Branching on symmetry in a 2-RDM bound: 6 electrons in 6 orbitals of Ti(CH₂)₂ with its Ti–C5 bond stretched to 2.45 Å

Ti(CH₂)₂, bent to 120°, with its Ti–C5 bond stretched from 1.89 to 2.45 Å. Its heavy atoms lie in the xy plane. Bond lengths in Å: Ti–C2 1.89. We keep 6 electrons in 6 delocalized RHF/def2-SVP orbitals, named by their main parts, and freeze the other 32. Filled in the mean field: 1 = σ(Ti–C2) + π(Ti–C5), 2 = σ(Ti–C2) − π(Ti–C5), 3 = π(Ti–C2). Empty: 4 = dyz(Ti), 5 = π*(Ti–C2) − σ*(Ti–C2), 6 = π*(Ti–C2) + σ*(Ti–C2).

H = Σ h_pq E_pq + ½ Σ (pq|rs)(E_pq E_rs − δ_qr E_ps), where E_pq = a_p†a_q + b_p†b_q, and a and b annihilate up and down electrons. Our bounds are for this finite model, defined by these rounded integrals, with h_pq = h_qp, (pq|rs) = (qp|rs) = (rs|pq) and all others zero. Repulsion integrals under 15 were replaced by their mean field. All energies are in millihartree.
h11 = −2481, h22 = −1840, h33 = −1913, h44 = −2126, h55 = −1887, h66 = −1717, h12 = 35, h13 = 21, h15 = −73, h16 = 117, h23 = −128, h25 = −18, h26 = 44, h35 = −97, h36 = −73, h56 = −204
(11|11) = 574, (11|22) = 338, (11|33) = 401, (11|44) = 396, (11|55) = 405, (11|66) = 377, (22|22) = 379, (22|33) = 299, (22|44) = 436, (22|55) = 371, (22|66) = 357, (33|33) = 358, (33|44) = 321, (33|55) = 331, (33|66) = 315, (44|44) = 642, (44|55) = 468, (44|66) = 440, (55|55) = 446, (55|66) = 381, (66|66) = 382
(12|12) = 29, (13|13) = 42, (15|15) = 49, (16|16) = 35, (23|23) = 42, (25|25) = 15, (26|26) = 17, (35|35) = 46, (36|36) = 46, (45|45) = 15, (56|56) = 24
(11|15) = 61, (11|16) = −59, (11|23) = 50, (11|26) = −25, (11|56) = 31, (22|12) = −35, (22|15) = −26, (22|25) = 18, (22|35) = 48, (22|36) = 46, (22|56) = 42, (33|15) = 32, (33|16) = −29, (33|23) = 28, (33|26) = −18, (33|36) = −18, (33|56) = 33, (44|12) = −64, (44|15) = −50, (44|16) = 33, (44|23) = −16, (44|25) = 31, (44|35) = 83, (44|36) = 83, (44|56) = 61, (55|12) = −43, (55|15) = −17, (55|25) = 19, (55|35) = 48, (55|36) = 43, (55|56) = 50, (66|12) = −27, (66|13) = 16, (66|25) = 20, (66|35) = 36, (66|36) = 34, (66|56) = 42
(12|15) = 22, (12|16) = −21, (12|23) = 21, (12|35) = −21, (12|36) = −26, (15|16) = −29, (15|23) = 21, (15|35) = −35, (15|36) = −30, (16|23) = −21, (16|35) = 19, (16|36) = 28, (23|35) = −22, (23|36) = −22, (35|36) = 37

We want a narrow window on the energy E of the lowest singlet. Does symmetry help more than further positivity conditions? The variational 2-RDM (two-electron reduced density matrix) lower bound, or bootstrap, is a semidefinite program. Its unknowns are the one- and two-body moments (expectation values), and it minimizes ⟨H⟩ under conditions that the true state meets. The moments that it finds, the minimizer, need not be those of any state. They can be taken real, and averaged over spin rotations and the changes of orbitals' signs that leave H unchanged. We start with the sum rules ⟨N⟩ = 6, ⟨E_pq N⟩ = 6⟨E_pq⟩ and ⟨S²⟩ = 0, and with ⟨O†O⟩ ≥ 0 for every O that removes two electrons (the P condition), adds two (Q) or moves one (G). Our plan from the start is to branch on a symmetry. In the first step we compare that with some cheap conditions, and then we set a target for the gap. At each later step we try further conditions, going on to larger ones, up to a limit, if none gains much. We shortlist them by their results, and from that list keep the cheapest that meets the target, or else the cheapest that gains at least two thirds as much as the best.

For orbital 1, say, α1 = a1†a1, β1 = b1†b1, α1′ = 1 − α1, n1 = E11, m1 = 2 − n1, q1 = n1 − 1, S1 is its spin, and z1 and s1 project on zero and single occupation. A configuration lists the number of electrons in each orbital. The upper bound comes from a trial state, here the lowest singlet eigenvector, at −7277.760. Its main configurations, with their weights rounded down, are 212100 91.8%, 122100 3.2%, 211101 0.61%, 111111 0.52%, 202110 0.46%, 112101 0.32%. Numbers are computed in floating point unless they are called proved. Proved bounds are rounded outwards. Unproved energies and gains can be off by 1 in their last digit, as we round them so that they add up. Working uses the printed numbers, an expectation value given without working uses the unrounded moments, and a 0 may be a small number rounded.

Step 1. P, Q and G give −7280.988, which leaves a gap of 3.228. We show a few of the moments, rounded, in units of 10⁻⁴. We mostly pick ones that differ a lot from the trial state's, or that a test below depends on.
moment | meaning | trial state | minimizer
q4 | excess electrons in dyz(Ti) | 0 | −171
s2 | orbital 2 singly occupied | 9534 | 9320
s4 | dyz(Ti) singly occupied | 10000 | 9822
m3n6 | holes in π(Ti–C2) times electrons in orbital 6 | 363 | 521
S2·S3 | spin correlation of orbital 2 and π(Ti–C2) | 16 | 61
E21E63 | electrons from orbital 1 to orbital 2 and from π(Ti–C2) to orbital 6 | −29 | 224
E53E63 | electrons from π(Ti–C2) to orbital 5 and from π(Ti–C2) to orbital 6 | −755 | −921
Against the trial state, the minimizer changes the terms of H that move no electrons by +4.65. Among the others, it saves most on moving two electrons from orbital 1 and π(Ti–C2) to orbitals 2 and 6 (−1.51), then two electrons from π(Ti–C2) to orbitals 5 and 6 (−1.23), then a pair from π(Ti–C2) to orbital 6 (−1.07).

To find the numbered tests, we scan thousands of simple inequalities at the minimizer, and pick a few that it breaks, favouring short ones with a large estimated gain. For contrast, we sometimes add one that it meets.

Erdahl's T1 condition is ⟨O†O + OO†⟩ ≥ 0 for any sum O of products of three annihilators. The three-body terms cancel.
(1) This tests the amplitude for moving an electron from orbital 1 to π(Ti–C2) with the T1 operators u = b2a3a6, v = a1b2a6 and w = a2b3a6, writing (u,v) for ⟨u†v + vu†⟩.
(u,u) = ⟨β2α3α6 + β2′α3′α6′⟩ = ⟨α3′ − β2α3′ + β2α6 − α3′α6⟩ = 292 − 226 + 110 − 154 = 22
(v,v) = ⟨α1β2α6 + α1′β2′α6′⟩ = ⟨α1′ − α1′β2 − α1′α6 + β2α6⟩ = 332 − 248 − 83 + 110 = 111
(w,w) = ⟨α2β3α6 + α2′β3′α6′⟩ = ⟨β3′ − α2β3′ + α2α6 − β3′α6⟩ = 292 − 226 + 96 − 107 = 55
(u,v) = ⟨a3†a1 − a3†a1β2 − a3†a1α6⟩ = −14 − (−16) − (−66) = 68
(u,w) = ⟨−a2†b3†b2a3⟩ = 41
(v,w) = ⟨a2†b3†b2a1⟩ = −15
For O = 2u − v − w, (O,O) = 4(22) + 111 + 55 − 4(68) − 4(41) + 2(−15) = −212, which is impossible. The trial state gives 128. Mixing in 212/340 ≈ 62% of the trial state would repair it, so alone it can close at most that much of the gap.

T2 is like T1, but for products of a creator followed by two annihilators. T2′ extends T2 by letting each of its two squares add its own single annihilators, on any of the same orbitals, to O. Braces limit O to some orbitals. Three sets in braces give the orbitals for each of O's three factors. Doublet or quartet limits O to that spin.
A condition's cost is its number of Lagrange multipliers: one for an equation or inequality, and r(r + 1)/2 for each spin block with r rows, which makes 2034 for P, Q and G. Its least eigenvalue is that of its matrix at the current minimizer, in the moments' units, with a row for each distinct product of operators. Its gain is the rise in the bound when we add it and solve again.
To search for good orbitals for a type of condition, we estimate the gains of many choices, solve with up to three of the most promising, and list the best. Other candidates may just take the orbitals of a numbered test. In all we solve with 9 conditions, and list 5.
condition | cost | least eigenvalue | gain
(1) alone | 1 | – | 0.148
quartet T1 | 210 | −25 | 0.461
T1 on {1,2,3,6} | 220 | −60 | 0.421
T2 on {2,3,6}†{4}{1,2,3,5} | 378 | −54 | 0.286
T2′ on {1,3,5}†{6}{1,2,3} | 451 | −18 | 0.108

Now consider symmetry. Every term of H changes the number of electrons in {4} by an even amount, so an eigenstate can be taken to have a definite parity there, which is that of the number of singly occupied orbitals.
{4} is odd in the trial state, which requires −1 + s4 = 0. The minimizer has ⟨−1 + s4⟩ = −10000 + 9822 = −178, which shows that it mixes in the other parity.

We can ask that a few orbitals have a positive reduced density matrix, with only the electron numbers and spins that the other orbitals can complete. Its higher moments are new unknowns, shared with any other condition on those orbitals.
We can add the density matrix of such a set with both parities, or branch: solve once with only its even states and once with only its odd ones, and take the lower of the two bounds.
orbitals | both parities | even | odd | gain
{4} | −7280.988 | −7261.827 | −7280.197 | 0.791
As planned, we branch on {4}, which gains more than the best of the conditions above, though we put a low cap on their cost. Adding all of T1 instead would gain 1.639 at a cost of 2695. The even branch is already above the trial state, so only the odd one needs more work, and its gap is 2.437. We set a target of 0.4. From now on, a density matrix keeps only the states that can occur in that branch.

Step 2.
moment | meaning | trial state | minimizer
z3 | π(Ti–C2) empty | 120 | 146
q2n6 | excess electrons in orbital 2 times electrons in orbital 6 | 21 | −51
S2·S3 | spin correlation of orbital 2 and π(Ti–C2) | 16 | 85
S3·S4 | spin correlation of π(Ti–C2) and dyz(Ti) | −49 | −162
E21E63 | electrons from orbital 1 to orbital 2 and from π(Ti–C2) to orbital 6 | −29 | 201

The negative eigenvalues of the whole T1 matrix, over spin orbitals, add up to −1357 in those units, with most weight on products of the orbitals 235 (9%), 236 (9%), 135 (8%) and 345 (8%). Those of T2 add up to −5045, led by 2†24 (3%), 2†14 (3%), 1†24 (3%) and 5†45 (3%).

(2) The spin of orbital 5 can't pair fully with orbitals 1 and 2 at once. They have spin j ≤ 1, and its product with a spin ½ is at least −(j + 1)/2. So S5·(S1 + S2) ≥ −s5.
⟨s5 + S1·S5 + S2·S5⟩ = 207 + (−56) + (−81) = 70, so it holds. The trial state gives 156.

(3) The spin of orbital 2 can couple to π(Ti–C2) only while that holds one electron, and S2·S3 is −¾ in a singlet and ¼ in a triplet. So S2·S3 ≤ ¼ s3.
⟨¼ s3 − S2·S3⟩ = ¼(268) − 85 = −18, which is impossible. The trial state gives 41.

(4) This tests the amplitude for moving an electron from orbital 2 to orbital 5 with the T1 operators u = a2a4a6 and v = a4a5a6.
(u,u) = ⟨α2α4α6 + α2′α4′α6′⟩ = ⟨1 − α2 − α4 − α6 + α2α4 + α2α6 + α4α6⟩ = 10000 − 5198 − 5000 − 181 + 234 + 66 + 93 = 14
(v,v) = ⟨α4α5α6 + α4′α5′α6′⟩ = ⟨1 − α4 − α5 − α6 + α4α5 + α4α6 + α5α6⟩ = 10000 − 5000 − 231 − 181 + 128 + 93 + 55 = 4864
(u,v) = ⟨a5†a2 − a5†a2α4 − a5†a2α6⟩ = −418 − (−72) − (−17) = −329
For O = 14u + v, (O,O) = 196(14) + 4864 + 28(−329) = −1604, which is impossible. The trial state gives 738. So alone it can close at most 1604/2342 ≈ 68% of the gap.

(5) This tests the spins and occupations of orbital 2, π(Ti–C2) and dyz(Ti) with the T2 operators u = b2†a2a4 and v = b3†a3a4.
(u,u) = ⟨α2β2′α4 + α2′β2α4′⟩ = ⟨β2 − α2β2 + α2α4 − β2α4⟩ = 5198 − 451 + 234 − 4965 = 16
(v,v) = ⟨α3β3′α4 + α3′β3α4′⟩ = ⟨α3′ − α3′β3′ − α3′α4 + β3′α4⟩ = 280 − 146 − 194 + 86 = 26
(u,v) = ⟨−a2†b3†b2a3⟩ = 57
For O = u − v, (O,O) = 16 + 26 − 2(57) = −72, which is impossible. The trial state gives 71. So alone it can close at most 72/143 ≈ 50% of the gap.

A density matrix has a row for each allowed state. Higher moments are chosen to make the least eigenvalue as large as possible, even where kept conditions share them.
We solve with 16 conditions, and list 9.
condition | cost | least eigenvalue | gain
(5) alone | 1 | – | 0.085
(4) alone | 1 | – | 0.067
density matrix of {2,3} | 15 | −9.8 | 0.033
T2 on {2,3}†{4}{2,3} | 46 | −37 | 0.094
T2′ on {1,2} | 81 | 26 | 0.000
quartet T1 | 210 | −17 | 0.335
T2 on {4}†{1,2,3,6}{1,3,5,6} | 331 | −57 | 0.525
T1 on {3,6}{1,2,6}{2,3,5,6} | 423 | −71 | 1.074
density matrix of {1,2,3,5} | 750 | −2.4 | 1.167
We keep T1 on {3,6}{1,2,6}{2,3,5,6}, and the gap falls to 1.363.

Step 3.
moment | meaning | trial state | minimizer
S2·S5 | spin correlation of orbital 2 and orbital 5 | −17 | −36
S3·S4 | spin correlation of π(Ti–C2) and dyz(Ti) | −49 | −77
S4·S5 | spin correlation of dyz(Ti) and orbital 5 | −37 | −18
E51² | a pair from orbital 1 to orbital 5 | −854 | −983
E63² | a pair from π(Ti–C2) to orbital 6 | −826 | −959

The negative eigenvalues of T1 add up to −210, led by 125 (14%), 126 (8%), 235 (8%) and 136 (7%). Those of T2 add up to −971, led by 2†15 (4%), 2†24 (4%), 5†16 (4%) and 3†15 (3%).

We solve with 12 conditions, and list 6.
condition | cost | least eigenvalue | gain
T2′ on {1,2} | 81 | 23 | 0.000
T1 on {1,2,5,6} | 220 | −17 | 0.122
T2′ on {2,5,6}†{4}{2,5,6} | 396 | −6.5 | 0.037
T1 on {1,5}{1,2,3,5}{1,2,5,6} | 451 | −19 | 0.265
quartet T2 on {1,2,3,5,6}†{1,3,4}{2,3,4} | 465 | −9.5 | 0.050
density matrix of {1,2,3,5} | 750 | −0.86 | 0.469
We keep the density matrix of {1,2,3,5}, and the gap falls to 0.894.

Step 4.
moment | meaning | trial state | minimizer
m3 | holes in π(Ti–C2) | 468 | 510
n5 | electrons in orbital 5 | 413 | 447
S3·S4 | spin correlation of π(Ti–C2) and dyz(Ti) | −49 | −75
E63² | a pair from π(Ti–C2) to orbital 6 | −826 | −919
E21E63 | electrons from orbital 1 to orbital 2 and from π(Ti–C2) to orbital 6 | −29 | 75
Against the trial state, the minimizer changes the terms of H that move no electrons by +2.09. Among the others, it saves most on moving two electrons from orbital 1 and π(Ti–C2) to orbitals 2 and 6 (−0.60), then a pair from π(Ti–C2) to orbital 6 (−0.43), then a pair from π(Ti–C2) to orbital 5 (−0.37).

The negative eigenvalues of T1 add up to −98, led by 126 (11%), 156 (10%), 136 (10%) and 135 (6%). Those of T2 add up to −418, led by 3†16 (5%), 6†16 (4%), 2†15 (4%) and 5†16 (4%).

We solve with 15 conditions, and list 6.
condition | cost | least eigenvalue | gain
T1 on {1,2,4} | 37 | 0 | 0.000
T2′ on {1,2} | 81 | 21 | 0.000
T1 on {1,5}{1,2,3}{1,2,5,6} | 423 | −9.2 | 0.088
T1 on {1,5}{1,2,3,5}{1,2,5,6} | 451 | −9.2 | 0.100
T1 on {1,5,6}{1,2,3,5}{2,3,5,6} | 796 | −11 | 0.209
T1 on {1,2,3,5,6} | 875 | −12 | 0.246
We keep T1 on {1,5,6}{1,2,3,5}{2,3,5,6}, and the gap falls to 0.685.

Step 5.
moment | meaning | trial state | minimizer
m3 | holes in π(Ti–C2) | 468 | 500
n5 | electrons in orbital 5 | 413 | 444
S3·S4 | spin correlation of π(Ti–C2) and dyz(Ti) | −49 | −72
E63² | a pair from π(Ti–C2) to orbital 6 | −826 | −919
E21E63 | electrons from orbital 1 to orbital 2 and from π(Ti–C2) to orbital 6 | −29 | 50

The negative eigenvalues of T1 add up to −9, led by 235 (16%), 136 (13%), 126 (11%) and 335 (9%). Those of T2 add up to −141, led by 2†15 (6%), 3†16 (6%), 6†16 (5%) and 6†36 (5%).

We solve with 6 conditions, and list 3.
condition | cost | least eigenvalue | gain
density matrix of {1,3,5,6} | 750 | −0.21 | 0.263
quartet T2 on {1,2,5,6}†{1,4,5,6}{2,4,5,6} | 820 | −0.48 | 0.001
T1 on {1,2,3,5,6} | 875 | −3.4 | 0.037
The last addition has cut the gain of T1 on {1,2,3,5,6} from 0.246 to 0.037. We keep the density matrix of {1,3,5,6}, and the gap falls to 0.422.

Step 6.
moment | meaning | trial state | minimizer
m3 | holes in π(Ti–C2) | 468 | 489
n5 | electrons in orbital 5 | 413 | 429
S3·S4 | spin correlation of π(Ti–C2) and dyz(Ti) | −49 | −60
E51² | a pair from orbital 1 to orbital 5 | −854 | −895
E21E63 | electrons from orbital 1 to orbital 2 and from π(Ti–C2) to orbital 6 | −29 | 11

The negative eigenvalues of T1 add up to −8, led by 223 (26%), 226 (10%), 356 (8%) and 136 (7%). Those of T2 add up to −63, led by 2†15 (8%), 2†16 (5%), 6†16 (4%) and 3†16 (4%).

We solve with 9 conditions, and list 4.
condition | cost | least eigenvalue | gain
T1 on {1,2,4,6} | 220 | 0 | 0.000
T2′ on {1,2,3} | 606 | 14 | 0.000
density matrix of {1,2,3,6} | 750 | −0.09 | 0.258
T1 on {1,2,3,5,6} | 875 | −2.9 | 0.019
We keep the density matrix of {1,2,3,6}, and the gap falls to 0.164.

That meets the target. Without branching, the same additions and the density matrix of {4} with both parities would leave 0.389. For comparison, the odd branch would leave 0.869 with all of T1 at a cost of 2695, or 0.194 with all of T2′ at a cost of 30201.

For the conditions that we kept, the Lagrange multipliers write H as a constant plus terms with nonnegative expectation values (a sum-of-squares certificate, too long to print). Rounding them and the trial state, checking in exact arithmetic and rounding the result outwards proves that the even branch is at least −7261.827, and that −7277.925 ≤ E ≤ −7277.760.
Evaluating the certificate in the trial state shows where the remaining gap is, rounded so as to add up: 0.012 in P, 0.005 in Q, 0.118 in G, 0.009 in the density matrix of {1,2,3,5}, 0.003 in T1 on {1,5,6}{1,2,3,5}{2,3,5,6}, 0.010 in the density matrix of {1,3,5,6} and 0.007 in the density matrix of {1,2,3,6}. The other conditions have under 0.001 each.